Quantum Max Cut on a tree with 4 vertices

On 4 qubits, hᵢⱼ = (1 − SWAPᵢⱼ)/2 projects on a singlet. Bound the top eigenvalue λ of Σ hᵢⱼ over the 3 edges 1–2, 2–3, 2–4.

Bounds are rounded outwards (lower ones down, upper ones up). Percentages come from the printed bounds, and the share of λ that the matching achieves is rounded down.

Any state's score bounds λ from below. A maximum cut, {1,3,4} | {2}, takes every edge, and scores 3/2 as a product state. Singlets on the matching 2–4 leave 1/4 on the other edges, and score 1 + 2/4 = 1.5.

From above, a star of d edges has Σh ≤ (d+1)/2, so the positive parts of 2⟨h⟩ − 1 form a fractional matching. Its dual, yᵢ + yⱼ ≥ 1 with y = 1 on {2} (0 elsewhere), gives λ ≤ (3 + 1)/2 = 2.

Squares of Hermitian operators are nonnegative, and expand by h² = h and {hᵢⱼ, hᵢₖ} = (hᵢⱼ + hᵢₖ − hⱼₖ)/2.
  (2 − (h₁₂ + h₂₃ + h₂₄))² = 4 − 2(h₁₂ + h₂₃ + h₂₄) − 0.5(h₁₃ + h₁₄ + h₃₄), weight 1
The weighted sum is ≥ 0, with constant 4. Dropping non-edges, each coefficient of −h should reach 2:
  1–2, 2–3, 2–4: 2
So λ ≤ 4/2 = 2.

An eigenstate of total spin 1 attains this, so λ = 2 exactly. At level k of a hierarchy, a semidefinite program finds the best sum of squares of degree-k polynomials in Paulis or swaps:
  Pauli level 1 (2 moments): λ ≤ 3.0001, 50% off
  swap level 1 (3 moments): λ ≤ 2.000001, <0.001% off

Total spin 2 scores 0. For each lower total spin S, the top eigenvalue, and its bound from swap level 1 with ⟨hS²⟩ = S(S+1)⟨h⟩ imposed:
  S = 1, irrep [3,1], dimension 4 − 1 = 3: 2; bound 2.001
  S = 0, irrep [2,2], dimension 6 − 4 = 2: 1.5; bound 1.501
Only S = 1 has a bound reaching λ.

By the printed squares alone, the matching achieves 1.5/2 ≥ 75.0% of λ.